Is Seidl's plan optimal for four electrons with a softened Coulomb repulsion?

On a continuous line, the unit cells from x = 0 to 7 have constant densities ρ = A 0.65, B 0.8, C 0.4, D 0.2, E 0.6, F 0.85, G 0.5. Pairs at distance d repel with w = 1/√(d² + 9). V is the least mean repulsion of any plan, a joint distribution of the 4 positions with density ρ.

Bounds on V are rounded outwards (lower ones down, upper ones up), and percentages come from the printed numbers. Numbers after “at least” are rounded down, and those after “within” up, as is the constant κ.

With ∫xρ = 13.85 and ∫x²ρ ≈ 66.23, the mean d² of a pair is at most (2/3)(66.23 − 191.82/4) ≈ 12.2, which would need a fixed centre of mass. As w is falling and convex in d², V ≥ 1.303.

The running totals of ρ are 0.65, 1.45, 1.85, 2.05, 2.65, 3.5, 4. Seidl's plan puts particles where they reach t, t + 1, t + 2 and t + 3, for t uniform in (0, 1), moving linearly through
t | positions | repulsion, at the unrounded positions
0 | 0, 1.44, 3.75, 5.41 | 1.427
0.05 | 0.08, 1.5, 4, 5.47 | 1.422
0.45 | 0.69, 2, 4.67, 5.94 | 1.430
0.5 | 0.77, 2.13, 4.75, 6 | 1.433
0.65 | 1, 2.5, 5, 6.3 | 1.431
0.85 | 1.25, 3, 5.24, 6.7 | 1.426
1 | 1.44, 3.75, 5.41, 7 | 1.435
Integrating over t gives V ≤ 1.428168. The plan would be optimal if w were convex in d, but w is concave below d ≈ 2.12. The tangent at d = 3.82 stays under w down to 0, and using it on that stretch makes w convex and gives V ≥ 1.391253. The two differ because neighbours come within 1.25.

A plan on cell centres becomes a continuous one, with the same distances, when all particles slide together across their cells. This one gives V ≤ 1.4273:
probability | cells | d | repulsion, rounded
0.1 | ABEF | 1, 4, 5, 3, 4, 1 | 0.31623 + 0.20000 + 0.17150 + 0.23570 + 0.20000 + 0.31623 = 1.43966
0.05 | ACEF | 2, 4, 5, 2, 3, 1 | 0.27735 + 0.20000 + 0.17150 + 0.27735 + 0.23570 + 0.31623 = 1.47813
0.35 | ACEG | 2, 4, 6, 2, 4, 2 | 0.27735 + 0.20000 + 0.14907 + 0.27735 + 0.20000 + 0.27735 = 1.38112
0.05 | ADDG | 3, 3, 6, 0, 3, 3 | 0.23570 + 0.23570 + 0.14907 + 0.33333 + 0.23570 + 0.23570 = 1.42520
0.1 | ADEG | 3, 4, 6, 1, 3, 2 | 0.23570 + 0.20000 + 0.14907 + 0.31623 + 0.23570 + 0.27735 = 1.41405
0.35 | BBFF | 0, 4, 4, 4, 4, 0 | 0.33333 + 0.20000 + 0.20000 + 0.20000 + 0.20000 + 0.33333 = 1.46666

For a lower bound, take any plan and round each coordinate up or down at random, independently and without bias, to a mesh of spacing h. That adds a variance of h²/6 on average, so if w″ ≤ κ the repulsion rises by at most κh²/6 for each pair, or κh² in all. Here w″ peaks at d² = 13.5, and κ = 0.0075 suffices. Whatever the plan, each cell's weight goes equally to its ends, giving node occupations m. So for any potential u on the nodes, the rounded plan costs at least the mesh bound, Σmu + min(repulsion − Σu), minimized over all their configurations. For h = 1, with an optimal u rounded:
x = 0, 1, 2, 3, 4, 5, 6, 7: m = 0.325, 0.725, 0.6, 0.3, 0.4, 0.725, 0.675, 0.25; u = 0.0122, 0.1073, 0.1609, 0.1974, 0.2086, 0.1757, 0.0951, 0
Rounded down, Σmu is 0.51253 and the minimum is 0.90058, with particles at 0, 2, 5 and 5.

Finer meshes, with upper bounds from sliding plans across cells of side h (the best of which stands for V in gap/V), give
h | nodes | mesh bound | κh², rounded up | V ≥ | V ≤ | gap/V | time
1 | 8 | 1.4131 | 0.0075 | 1.4056 | 1.4273 | 1.5% | 0.02 s
1/2 | 15 | 1.4184 | 0.0019 | 1.4165 | 1.4221 | 0.39% | 0.02 s
1/4 | 29 | 1.41960 | 0.00047 | 1.41913 | 1.42050 | 0.096% | 0.08 s
1/8 | 57 | 1.41986 | 0.00012 | 1.41974 | 1.42010 | 0.025% | 0.6 s
1/16 | 113 | 1.419945 | 0.000030 | 1.419915 | 1.420002 | 0.0061% | 7 s

In the finest mesh plan, particles can coincide, and the centre of mass has variance 0.016, against 0.24 in Seidl's. A particle's mean distance to its nearest neighbour, by its cell, is (uncertified)
cell | A | B | C | D | E | F | G
Seidl's plan | 1.38 | 1.56 | 1.51 | 1.78 | 1.34 | 1.41 | 1.39
mesh plan | 2.12 | 0.51 | 1.68 | 0.54 | 1.34 | 0.52 | 2.17

The best of these bounds are 1.419915 ≤ V ≤ 1.420002, so Seidl's plan is too high by at least 0.57%. Changing the range in w = 1/√(d² + s), and taking the better of the mesh h = 1/8 and the bounds from Seidl's plan:
s | V ≥ | V ≤ | Seidl's plan | which is
1 | 2.202568 | 2.202574 | 2.202574 | within 0.00028%, but not proved optimal
4 | 1.75477 | 1.75553 | 1.75879 | too high by at least 0.18%
25 | 1.00990 | 1.01003 | 1.01568 | too high by at least 0.55%
81 | 0.62421 | 0.62425 | 0.62599 | too high by at least 0.27%